Weighted clusters for the spin-1/2 J–Q model on the J₁–J₂ triangular lattice, J = (1, 0.6), Q = 5

Spins 1/2 sit on the infinite J₁–J₂ triangular lattice. Its 2D cell has one site (A), and A(1,0) is A shifted by (1,0) cells. Each cell's six bonds form two symmetry classes:
class 1, J₁ = 1: A–A(1,0), A–A(0,1), A–A(1,−1) (first neighbours, making a connected net)
class 2, J₂ = 0.6: A–A(1,1), A–A(2,−1), A–A(1,−2) (second neighbours, making separate nets)
H = Σ J Sᵢ·Sⱼ − Q Σ R counts each bond once, with Q = 5 and ħ = 1. Each cell has a term R on the rings A–A(0,1)–A(1,0)–A(1,−1), A–A(0,1)–A(1,1)–A(1,0) and A–A(1,−1)–A(2,−1)–A(1,0). On a ring 1–2–3–4, R = Π₁₂Π₃₄ + Π₁₄Π₂₃, with the singlet projector Πᵢⱼ = 1/4 − Sᵢ·Sⱼ. Bound the ground-state energy per site, e.

Bounds are rounded outwards (lower ones down, upper ones up). Gaps and percentages come from the printed numbers.

Let c₁, c₂ be the means of ⟨S·S⟩ over each class and r that of ⟨R⟩ over the rings. Then e = 3c₁ + 1.8 c₂ − 15r. One bond has S·S = −3/4, 1/4 at total spin 0, 1, with levels −0.75, 0.25 in class 1; −0.45, 0.15 in class 2. R lies between 0 and 3/2. Term by term, e ≥ −3 × 0.75 − 3 × 0.45 − 3 × 7.5 = −26.1000.

Any state bounds e from above. These repeat a unit along the given cell vectors, perhaps with commuting or disjoint gates on top, so that interval arithmetic can evaluate them on the infinite lattice.
optimized unit | repeated by | e ≤
two unentangled spins | (1,0) (1,−2) | −5.4 + 10⁻⁶
one 16-site cluster | (3,2) (2,−4) | −7.1580
one 16-site cluster joined by three 4-site gates | (4,−4) (2,2) | −7.6657

For Anderson's cluster bound, spread one cell's total couplings, 3 for c₁, 1.8 for c₂ and −15 for r, over the matching terms in a cluster, to make an operator W. Averaged over its symmetry copies, ⟨W⟩ = e in the ground state, so e ≥ λ for its lowest eigenvalue λ. The weights can be tuned, and other terms added with weights that cancel over equivalent places, since neither changes that average. These are six of 46 clusters tried with tuned weights, each the best trade-off of bound and simplicity in its size range, except V, picked as a weaker contrast:
I, A with five of its twelve neighbours: A, A(−1,0), A(0,−1), A(−1,1), A(0,1), A(1,−1)
II, a class-1 triangle with five of its 18 neighbours: A, A(1,0), A(0,1), A(−1,1), A(1,1), A(1,−1), A(2,0), A(2,−1)
III, a square with seven of its 23 neighbours: A, A(1,0), A(0,2), A(−1,2), A(0,1), A(1,1), A(−1,1), A(−1,0), A(2,0), A(1,2), A(−2,2)
IV, A with its twelve neighbours: A, A(1,0), A(−1,0), A(0,1), A(0,−1), A(1,−1), A(−1,1), A(1,1), A(−1,−1), A(2,−1), A(−2,1), A(1,−2), A(−1,2)
V, a tetrahedron with nine of its 21 neighbours: A, A(1,0), A(0,−1), A(−1,1), A(2,0), A(0,−2), A(−2,2), A(1,1), A(−1,−1), A(2,−1), A(−2,1), A(1,−2), A(−1,2)
VI, a tetrahedron with twelve of its 20 neighbours: A, A(1,0), A(0,1), A(1,1), A(2,−1), A(−1,2), A(−1,−1), A(2,2), A(2,0), A(1,−1), A(−1,1), A(0,2), A(−1,0), A(0,−1), A(2,1), A(1,2)

The table has certified lower bounds on e, with the number of free weights in brackets. The gap is from a row's best bound to the best trial state's energy, relative to 5.7907, that state's depth below the infinite-temperature energy −1.875.
cluster | sites | bonds by class | equal weights | tuned weights | added pair terms | added four-site terms | gap | seconds
I | 6 | 9+4 | −14.8978 | −10.8423 (7) | none free | −10.2997 (18) | 45% | 0.1
II | 8 | 14+7 | −12.0420 | −9.9102 (13) | −9.8901 (15) | −9.3149 (78) | 28% | 0.3
III | 11 | 20+12 | −10.2981 | −9.2916 (10) | −9.2477 (14) | −8.9728 (142) | 23% | 8
IV | 13 | 24+18 | −9.1993 | −9.0601 (5) | −9.0447 (6) | −8.8482 (52) | 20% | 5
V | 13 | 18+15 | −23.2875 | −13.1601 (6) | −12.8376 (10) | −12.1864 (83) | 78% | 20
VI | 16 | 33+21 | −10.0338 | −8.9595 (21) | −8.8707 (35) | not run | 21% | 36
On IV, tuned weights close 9.1% of the gap from −9.1993, added pair terms 1.0% and added four-site terms 13%. The 11 sites of III beat the 13 of V by 3.2136.

Number the sites of IV from 1 to 13. Each row's terms share its weight evenly.
for | terms | equal weight | mean in a ground state of that W | tuned weight
c₁ | 1–2, 1–3, 1–4, 1–5, 1–6, 1–7 | 0.75 | −0.173 | 5
c₁ | 2–4, 2–6, 3–5, 3–7, 4–7, 5–6 | 0.75 | −0.240 | −0.3
c₁ | 2–8, 2–10, 3–9, 3–11, 4–8, 4–13, 5–9, 5–12, 6–10, 6–12, 7–11, 7–13 | 1.5 | −0.164 | −1.7
c₂ | 1–8, 1–9, 1–10, 1–11, 1–12, 1–13 | 0.6 | 0.024 | 1.4
c₂ | 2–5, 2–7, 3–4, 3–6, 4–6, 5–7 | 0.6 | 0.027 | 1.2
c₂ | 8–10, 8–13, 9–11, 9–12, 10–12, 11–13 | 0.6 | −0.043 | −0.8
r | 1–4–2–6, 3–5–6–1, 3–7–1–5, 3–7–4–1, 5–1–2–6, 7–1–2–4 | −7.5 | 0.635 | −7.1
r | 1–4–8–2, 1–6–10–2, 5–1–6–12, 7–13–4–1, 9–3–1–5, 11–3–1–7 | −7.5 | 0.518 | −7.9
Equal weights let r be 0.518 on 1–4–8–2 but 0.635 on the equivalent 1–4–2–6. Tuning gives these two terms the weights −1.3 and −1.2, and both means become 0.567 in a mixture of the tuned W's lowest states. For total Sᶻ = 1/2, 3/2, 5/2, 7/2, 9/2, W's lowest levels are −9.0615, −9.0615, −9.0548, −8.3130, −5.3545, and no other sector goes below the least of them. With these rounded weights, interval Cholesky factorization proves W ≥ −9.0615, so e ≥ −9.0615. The table's −9.0601 comes from a separate certificate, with the weights tuned to seven decimals.

That optimum still tells apart operators that the lattice makes equivalent. Added terms equalize the set below.
added terms | mean beforehand | weight
S·S on 2–3, 4–5, 6–7 | 0.138 | −1.93
S·S on 2–12, 2–13, 3–12, 3–13, 4–10, 4–11, 5–10, 5–11, 6–8, 6–9, 7–8, 7–9 | 0.153 | 1.93
The eight earlier weights are now 5.54, 0.9, −3.44, 2.02, 0.03, −0.25, −6.11, −8.89. With this rounding, W ≥ −9.0450, so e ≥ −9.0450, a gain of 0.0165. The table's −9.0447 comes from a separate certificate, with the weights tuned to seven decimals.

The best lower bound is the table's entry for IV with added four-site terms, whose certificate isn't printed. So −8.8482 ≤ e ≤ −7.6657, which is 2.2657 to 3.4482 below the unentangled state's −5.4. Diagonalizing 16 sites with periods (4,−4) (1,3) gives an uncertified −8.4900.
uncertified mean | optimum of cluster IV | best trial state | difference × coefficient in e
c₁ | −0.1810 | −0.1548 | 0.0786
c₂ | 0.0057 | −0.0297 | −0.0637
r | 0.5543 | 0.4765 | 1.1670
The last column adds up to 1.1819, which differs from cluster IV's gap of 1.1825 as its optimum's means are only approximate.

Retuning cluster IV, without added terms, at other values of Q gives these bounds, beside its uncertified means:
Q | e ≥ | c₁ | c₂ | r
2 | −3.9629 | −0.18 | −0.02 | 0.56
3 | −5.6591 | −0.18 | −0.01 | 0.57
4 | −7.3588 | −0.18 | −0.01 | 0.57
6 | −10.7622 | −0.18 | 0.004 | 0.57
7 | −12.4663 | −0.18 | 0.01 | 0.57
9 | −15.8757 | −0.19 | 0.01 | 0.57
Used as a trial state at another Q, the original ground state has energy e + (−3r)(Q − 5), which can't be below that row's bound. Since e ≤ −7.6657, Q = 9 gives r ≤ (−15.8757 + 7.6657)/(−12) ≤ 0.685 and Q = 2 gives r ≥ (−3.9629 + 7.6657)/9 ≥ 0.411.